Weighted cluster bounds for the infinite-U Hubbard model on the breathing kagome lattice at n = 5/6

Spin-½ electrons move on an infinite two-dimensional lattice with sites A, B and C in each cell, and the operators c are projected so that no site is doubly occupied. Each cell's bonds, with the far end's cell offset in brackets, are of two types:
  α (up triangles): A–B, A–C, B–C, with t = −1
  β (down triangles): B–A(1,0), C–A(0,1), B–C(1,−1), with t = −0.7
Each site has four bonds.

  H = −Σ_bonds t T_ij,

with T_ij = Σ_σ (c†_iσ c_jσ + h.c.) and n_i = n_i↑ + n_i↓. There are n = 5/6 electrons per site, or 5/2 per cell, and e is the ground-state energy per site. How well do clusters of 2 to 10 sites bound e from below?

Bounds are rounded outwards (lower ones down, upper ones up), and a tiny safety margin can shift even round values. Unless stated otherwise, gaps and percentages come from the printed numbers.

Single bonds. Sharing each site's terms equally among its bonds writes H − μ Σ n_i, with μ = 4, as a sum of two-site operators h.
  α, 3 per cell: h = T_12 − (n_1 + n_2). With N = 0 to 2 electrons the lowest levels are 0, −2 and −2.
  β, 3 per cell: h = 0.7 T_12 − (n_1 + n_2). The levels are 0, −1.7 and −2.
A cell has ⟨Σ n_i⟩ = 2.5, so e ≥ [3 × (−2) + 3 × (−2) + 4 × 2.5]/3 ≥ −0.6667.

Upper bounds come from trial states. Uncorrelated sites, filled at random, have energy 0. A Fermi sea with one fixed spin direction on each site (a net spin of 0.42 per site) gives e ≤ −0.4559. Separate strips holding 8/9 of the bonds, in matrix-product states of bond dimension 50, give e ≤ −0.4357. A gap is the distance from a lower bound to −0.4559, relative to the energy 0.4559 gained over the uncorrelated sites.

Anderson's clusters. Averaging a ground state over the lattice's symmetries keeps its energy and gives equivalent terms equal means. All sites are equivalent. So if a cluster operator h has the same total coefficient, for each type of term, as one cell of H − μ Σ n_i, then 3e − 2.5μ = ⟨h⟩, which is at least the lowest level λ of h over all sectors of particle number and Sᶻ. Each bound has its own best μ, and a cluster's means refer to a mixture of the lowest states of h with the right density. The table gives the lower bound on e when each total is shared equally, and when the shares are optimized. Sites are named by position, so B10 is site B of cell (1,0).
row | sites | shape | bonds | largest sector | equal weights | optimized | gap | seconds
(a) | A01 B01 C10 | path | 1α 1β | 6 | −0.6104 | −0.5667 | 24% | <0.1
(b) | A00 B00 C00 A01 | triangle, one dangling site | 3α 1β | 12 | −0.6108 | −0.5667 | 24% | <0.1
(c) | A01 B01 C01 C10 A11 | two triangles | 3α 3β | 30 | −0.6232 | −0.5667 | 24% | <0.1
(d) | A00 B00 C00 A01 B01 C01 | two triangles | 6α 1β | 90 | −0.7893 | −0.5667 | 24% | 0.1
(e) | A01 B01 C01 A10 C10 A11 | two triangles, one dangling site | 4α 3β | 90 | −0.6355 | −0.5667 | 24% | 0.2
(f) | A01 B01 C01 A10 B10 C10 A11 | three triangles | 6α 3β | 210 | −0.6113 | −0.5377 | 18% | 0.3
(g) | A00 B00 C00 A01 B01 C01 A10 C10 | two triangles, 6-ring | 7α 3β | 560 | −0.5562 | −0.5323 | 17% | 0.4
(h) | A01 B01 C01 A10 B10 C10 A11 B11 | three triangles, one dangling site | 7α 3β | 560 | −0.6246 | −0.5198 | 14% | 0.5
(i) | A00 B00 C00 A01 B01 C01 A10 B10 C10 | three triangles, 6-ring | 9α 3β | 1680 | −0.5640 | −0.5236 | 15% | 0.7
(j) | A01 B01 C01 A10 B10 C10 A11 B11 C11 | four triangles | 9α 3β | 1680 | −0.6129 | −0.5058 | 11% | 0.8
(k) | A01 B01 C01 A02 B02 C02 C10 A11 B11 C11 | four triangles, 6-ring | 9α 5β | 4200 | −0.5556 | −0.5145 | 13% | 9
(l) | A01 B01 C01 A02 B02 C10 A11 B11 C11 A12 | four triangles, 6-ring | 7α 7β | 4200 | −0.5670 | −0.5129 | 13% | 25
With equal weights (b), (c), (d), (e), (f), (h), (i), (j) and (l) each lose to some smaller cluster. Optimized, (f) with 7 sites beats every equal-weight row.

Number the sites as listed, from 1. Row (a) has bonds α 12, β 23. Its optimized weights, at μ = 3.4, round to
  h = 3 T_12 + 2.1 T_23 − 3 n_1 − 5.1 n_2 − 2.1 n_3.
With 0, 1, 2, … electrons the lowest levels are about 0.00, −7.77, −10.200, −10.200. The proved minimum gives e ≥ [−10.2001 + 3.4 × 2.5]/3 = −0.5667.

Row (j) has bonds α 12 13 23 45 46 56 78 79 89, β 26 27 67. In its certificate, at μ = 2.16, h is the sum over rows of the coefficient times the average of the operators.
operators | equal share | mean at equal shares (uncertified) | optimized coefficient, rounded
T_ij on α bonds, total 3:
  T_12, T_23, T_46, T_56, T_78, T_79 | 2/3 | −0.24 | 2.97
  T_13, T_45, T_89 | 1/3 | −0.19 | 0.03
n_i, total −6.48:
  n_1, n_3, n_4, n_5, n_8, n_9 | 2/3 | 0.91 | −1.32
  n_2, n_6, n_7 | 1/3 | 0.69 | −5.16
The terms that leave no choice add 2.1(T_26 + T_27 + T_67)/3.
The levels are about 0.00, −2.62, −5.25, −6.21, −6.51, −6.73, −6.923, −6.917, −6.917, −6.48. The proved minimum gives e ≥ [−6.9230 + 2.16 × 2.5]/3 ≥ −0.5077. A separate certificate, not shown, has less rounded coefficients, and its own minimum over all particle numbers gives −0.5058. Equal weights let ⟨n_1⟩ exceed ⟨n_2⟩ by 0.22, and the optimum brings both to about 0.83.

Reweighting (j) gains 0.1071, or 68% of its gap at equal weights. By the unrounded bounds of separate runs, reweighting only n_i gives 88% of that gain and only T_ij gives 6%.

The gap 0.0499 of (j) splits among the terms of H by the difference of their uncertified means:
term | coefficient per site | mean in the bound | in the best trial state | part of the gap
T_ij on α bonds | 1 | −0.2990 | −0.2931 | 0.006
T_ij on β bonds | 0.7 | −0.2954 | −0.2327 | 0.044

Result: −0.5058 ≤ e ≤ −0.4559, a gap of 11%. The lower bound comes from the separate certificate for row (j).